A waveguide of width 3 with two bulges

x | 0 | 2 | 3 | 9 | 10 | 11 | 14 | 18 | 19
ceiling | 3 | 4 | 3 | 3 | 2 | 0 | −4 | −5 | −7
floor | 0 | −2 | −1 | −3 | −4 | −6 | −7 | −8 | −10

Two hard walls run straight between these heights, and level beyond them. Bound the eigenvalues λₙ of −∇² below the continuum.

Bounds are rounded outwards (lower ones down, upper ones up), and all levels with the potential V are rounded down. Gaps and percentages come from the printed numbers, and those over 300% keep two significant digits.

The continuum's edge is π²/9 = 1.096623. A cross-section of width w costs at least V = π²/w², so the lowest level of −f″ + Vf is a lower bound. Trial states f(x) times the local transverse ground state instead see W = V + (π²(a² + ab + b²)/3 + (a − b)²/4)/w², where a and b are the floor's and ceiling's slopes. So every level of −f″ + Wf is an upper bound (Born–Huang).

x | w | a, b | Ww²
0 to 2 | 3 to 6 | −1, 1/2 | 5π²/4 + 9/16 = 12.90
2 to 3 | 6 to 4 | 1, −1 | 4π²/3 + 1 = 14.16
3 to 9 | 4 to 6 | −1/3, 0 | 28π²/27 + 1/36 = 10.26
9 to 10 | 6 | −1, −1 | 2π² = 19.74
10 to 11 | 6 | −2, −2 | 5π² = 49.35
11 to 14 | 6 to 3 | −1/3, −4/3 | 16π²/9 + 1/4 = 17.80
14 to 18 | 3 | −1/4, −1/4 | 17π²/16 = 10.49
18 to 19 | 3 | −2, −2 | 5π² = 49.35

At the energy edge − κ², the solution that decays on the left starts with f′/f = κ. By Sturm, a level lies lower exactly if f has a node or ends with f′/f < −κ. In unit steps, integrate with each step's least V at κ = 0.86, and with its largest W at κ = 0.74. The integration carries unrounded values.

to x | w there | least V | f′/f | largest W | f′/f
1 | 9/2 | 0.487 | 0.540 | 1.433 | 0.907
2 | 6 | 0.274 | 0.292 | 0.637 | 0.527
3 | 4 | 0.274 | 0.159 | 0.885 | 0.563
4 | 13/3 | 0.526 | 0.277 | 0.641 | 0.422
5 | 14/3 | 0.453 | 0.292 | 0.547 | 0.295
6 | 5 | 0.395 | 0.256 | 0.471 | 0.165
7 | 16/3 | 0.347 | 0.195 | 0.411 | 0.017
8 | 17/3 | 0.307 | 0.121 | 0.361 | −0.181
9 | 6 | 0.274 | 0.032 | 0.320 | −0.534
10 | 6 | 0.274 | −0.052 | 0.548 | −1.149
11 | 6 | 0.274 | −0.145 | 1.371 | −5.7
12 | 5 | 0.274 | −0.270 | 0.712 | node
13 | 4 | 0.395 | −0.318 | 1.112 | –
14 | 3 | 0.617 | −0.111 | 1.977 | –
15 | 3 | 1.097 | 0.536 | 1.165 | –
16 | 3 | 1.097 | 0.791 | 1.165 | –
17 | 3 | 1.097 | 0.847 | 1.165 | –
18 | 3 | 1.097 | 0.858 | 1.165 | –
19 | 3 | 1.097 | 0.860 | 5.483 | –

The first ends above −0.86 with no node, so no level is below 0.3570. The second has a node, so λ₁ ≤ 0.5491. These and finer steps give these levels, where with V only the first is a bound:

step | levels with V | with W
1 | 0.3672, 0.5110, 0.6828, 0.9498 | 0.5404, 0.8666
1/4 | 0.3835, 0.5591, 0.7319, 0.9959 | 0.5159, 0.7844, 1.0415
1/32 | 0.3887, 0.5748, 0.7500, 1.0113 | 0.5085, 0.7601, 1.0190

Cutting off a lead 1.5 widths down with a Robin wall of coefficient κ leaves a tail that costs at least its threshold minus κ². So λₙ is at least the smaller of that and the cut region's n-th level, which finite elements bound by Lehmann–Goerisch. The same functions, with tails that decay at the rate κ, give upper bounds. Binding is the edge minus the upper bound.

n | κ | lower | upper | binding/edge | gap/binding
1 | 0.7771 | 0.492554 | 0.492556 | 55.1% | 0.00033%
2 | 0.6234 | 0.707790 | 0.707794 | 35.5% | 0.0010%
3 | 0.3927 | 0.942332 | 0.942337 | 14.1% | 0.0032%
4 | 0.1147 | 1.08344 | 1.08346 | 1.20% | 0.15%

Neumann cuts at x = 0 and 19 leave level 5 at or above 1.292, so exactly four levels lie below the edge. Of the binding energies of the first four, in steps of 1/32, V gives 117%, 134%, 225% and 650%, and W gives 97%, 87%, 50% and nothing.